Spectral gap of a quantum graph with seven vertices and 15 wires

The wires are AB, AD, AE, AF, BC, BD, BE, BG, CD, EF, FG of length 1; CF, CG, DF, EG of length 2. The Hamiltonian is −d²/dx², with ψ continuous and outgoing slopes that add up to zero at each vertex, so λ₁ = 0. Bound the gap λ₂. How far does it fall when a wire is cut at its midpoint?

Bounds are rounded outwards (lower ones down, upper ones up). Percentages and ratios come from the printed bounds.

No single cut disconnects the graph, so rearrangement compares it with a ring of the same length 19: λ₂ ≥ 4π²/361 ≥ 0.109.

From above, take ψ linear on each wire, with A = −2, B = 1, C = 10, D = 7, E = −8, F = −3, G = −5.

wire | ℓ | ∫ψ′² | ∫ψ | ∫ψ²
AB | 1 | 9 | −1/2 | 1
AD | 1 | 81 | 5/2 | 13
AE | 1 | 36 | −5 | 28
AF | 1 | 1 | −5/2 | 19/3
BC | 1 | 81 | 11/2 | 37
BD | 1 | 36 | 4 | 19
BE | 1 | 81 | −7/2 | 19
BG | 1 | 36 | −2 | 7
CD | 1 | 9 | 17/2 | 73
CF | 2 | 169/2 | 7 | 158/3
CG | 2 | 225/2 | 5 | 50
DF | 2 | 50 | 4 | 74/3
EF | 1 | 25 | −11/2 | 97/3
EG | 2 | 9/2 | −13 | 86
FG | 1 | 4 | −4 | 49/3
all | 19 | 1301/2 | 1/2 | 1396/3

With its mean removed, λ₂ ≤ (1301/2)/(1396/3 − (1/2)²/19) = 148314/106093 ≤ 1.398.

On all such functions, ∫ψ′² − 1.38∫ψ² has the diagonal (2.16, 2.7, 0.24, 1.2, 1.2, 0.78, 0.24) and the off-diagonals −1.23 for ℓ = 1 and −0.96 for ℓ = 2. Of its pivots 2.16, 2.00, −0.517, 9.95, 0.465, 0.880, 0.240, one is negative, so these functions' gap exceeds 1.38. The rest of a general ψ vanishes at the vertices, adds its energy without a cross term, and costs at least π²/4. By Cauchy–Schwarz, 1/λ₂ ≤ 1/1.38 + 4/π², so λ₂ ≥ 0.8850. Dividing the wires into equal elements, the same two arguments give:

length | nodes | lower | upper | width/upper | time
1 | 11 | 1.06 | 1.21 | 12% | 2 ms
1/2 | 30 | 1.090 | 1.122 | 2.9% | 2 ms
1/4 | 68 | 1.0952 | 1.1030 | 0.71% | 3 ms
1/8 | 144 | 1.0962 | 1.0982 | 0.18% | 10 ms

On a wire of length ℓ, a solution of energy k² is fixed by its end values, which allows an exact count. The number of levels below k² is Σ⌊kℓ/π⌋ plus the number of negative Gaussian pivots of the vertex matrix with diagonal Σ cot kℓ and off-diagonals −1/sin kℓ.

Here every kℓ is below π, so only the pivots count.

k | pivots, A to G | count
1.0471 | 2.31, 2.31, −0.576, 6.36, 0.369, 1.41, 0.0027 | 1
1.0472 | 2.31, 2.31, −0.577, 6.35, 0.367, 1.40, −6.9×10⁻⁵ | 2

The count alone gives 1.09641 ≤ λ₂ ≤ 1.09663, and its lower bound is 10 times the first one.

A cut only removes a constraint, so it cannot raise λ₂. The same count is repeated for each wire.

cut | trial ψ at its vertices | new λ₂ ≥ | new λ₂ ≤ | change of midpoint
CG | 10, −5 | 0.70380 | 0.70381 | −36%
CF | 10, −3 | 0.74066 | 0.74067 | −32%
DF | 7, −3 | 0.83997 | 0.83998 | −23%
AD | −2, 7 | 0.85963 | 0.85964 | −22%
BC | 1, 10 | 0.78040 | 0.78041 | −29%
BE | 1, −8 | 0.85869 | 0.85870 | −22%
AE | −2, −8 | 0.89531 | 0.89532 | −18%
BD | 1, 7 | 0.89259 | 0.89260 | −19%
BG | 1, −5 | 0.77918 | 0.77919 | −29%
EF | −8, −3 | 0.85178 | 0.85179 | −22%
AB | −2, 1 | 0.99876 | 0.99877 | −8.9%
CD | 10, 7 | 0.74253 | 0.74254 | −32%
EG | −8, −5 | 0.80649 | 0.80650 | −26%
FG | −3, −5 | 0.70940 | 0.70941 | −35%
AF | −2, −3 | 0.98943 | 0.98944 | −9.8%

Among these, the largest fall is 36%, for CG.